Completing the square for an octic potential on the half-line

(a) A particle on the half-line x > 0, with ψ(0) = 0, has H = −d²/dx² + V with V = 9x⁸ + x⁴/4 + 9x² (ħ²/2m = 1). E₀ is its lowest energy. Bound E₀ from below by factorizing H, and from above by a trial state.
(b) As in (a), with V = 9x⁸ + 9x⁴ + 9x².

Bounds are rounded outwards (lower ones down, upper ones up). Gaps, and the percentages by which bounds miss, come from the rounded numbers as printed.

(a) Writing ψ = xf(x) makes f a radial function in 3 dimensions, with ∇²f = f″ + 2f′/x and weight x².

For real W(x), integrating ‖f′ + Wf‖² by parts gives H = A†A + U, with A = d/dx + W and U = V + div W − W², where div W = W′ + 2W/x (it is enough to treat f that vanish near x = 0). As A†A ≥ 0, E₀ ≥ inf U, and a number lies under U if the difference can be written with no negative term.

With W = ax, U = 9x⁸ + x⁴/4 + (9 − a²)x² + 3a, and inf U is largest near a = 3.48. For W = 7x/2,
  div W = 21/2 and W² = 49x²/4
  U = 9x⁸ + x⁴/4 − 13x²/4 + 21/2
  U − 47/5 = 9x⁸ + x⁴/4 − 13x²/4 + 11/10 = x²(x² − 1/2)²(9x² + 9) + 7(x² − 11/28)² + 11/560 ≥ 0
so E₀ ≥ 47/5 = 9.4.

Upper bound. The mean energy of any trial state is at least E₀. The state f = e^(−ax²/2) has ⟨xⁿ⁺²⟩/⟨xⁿ⟩ = (n + 3)/(2a), and kinetic energy 3a/2. So ⟨H⟩ = 3a/2 + 8505/(16a⁴) + 15/(16a²) + 27/(2a), which has a minimum near a = 4.75, and a = 5 gives E₀ ≤ 15/2 + 1701/2000 + 3/80 + 27/10 = 1386/125 < 11.09.

So 9.40 ≤ E₀ ≤ 11.09, a gap of 16% of the zero-point energy. Numerically (uncertified) E₀ ≈ 10.772. On the same scale the lower bound misses it by 13%, and the upper by 3.0%. In the numerical state, ⟨A†A⟩ makes up 32% of E₀ − 47/5 and ⟨U − 47/5⟩ the other 68%.

(b) With W = ax, U = 9x⁸ + 9x⁴ + (9 − a²)x² + 3a, and inf U is largest near a = 4.15. For W = 4x,
  div W = 12 and W² = 16x²
  U = 9x⁸ + 9x⁴ − 7x² + 12
  U − 43/4 = 9x⁸ + 9x⁴ − 7x² + 5/4 = (x² − 1/3)²(9x⁴ + 6x² + 11) + (x² − 1/6)² ≥ 0
so E₀ ≥ 43/4 = 10.75.

Upper bound. The state f = e^(−ax²/2) has ⟨xⁿ⁺²⟩/⟨xⁿ⟩ = (n + 3)/(2a), and kinetic energy 3a/2. So ⟨H⟩ = 3a/2 + 8505/(16a⁴) + 135/(4a²) + 27/(2a), which has a minimum near a = 5.24, and a = 5 gives E₀ ≤ 15/2 + 1701/2000 + 27/20 + 27/10 = 24801/2000 < 12.401.

A more flexible state does better. Take f = (1 + 5x²/2)φ with φ = e^(−15x²/4), so that f′/φ = −75x³/4 − 5x/2. Averaging over the normalized φ², ⟨xⁿ⁺²⟩/⟨xⁿ⟩ = (n + 3)/15, so ⟨x²⟩ = 1/5, ⟨x⁴⟩ = 1/15, ⟨x⁶⟩ = 7/225, ⟨x⁸⟩ = 7/375, ⟨x¹⁰⟩ = 77/5625 and ⟨x¹²⟩ = 1001/84375. Then
  norm = ⟨25x⁴/4 + 5x² + 1⟩ = 5/12 + 1 + 1 = 29/12
  kinetic = ⟨5625x⁶/16 + 375x⁴/4 + 25x²/4⟩ = 175/16 + 25/4 + 5/4 = 295/16
  potential = ⟨225x¹²/4 + 45x¹⁰ + 261x⁸/4 + 405x⁶/4 + 54x⁴ + 9x²⟩ = 1001/1500 + 77/125 + 609/500 + 63/20 + 18/5 + 9/5 = 16577/1500
and E₀ ≤ (295/16 + 16577/1500)/(29/12) < 12.203.

So 10.750 ≤ E₀ ≤ 12.203, a gap of 12% of the zero-point energy. Numerically (uncertified) E₀ ≈ 12.1588. On the same scale the lower bound misses it by 12%, and the upper bounds 12.401 and 12.203 by 2.0% and 0.36%. In the numerical state, ⟨A†A⟩ makes up 30% of E₀ − 43/4 and ⟨U − 43/4⟩ the other 70%.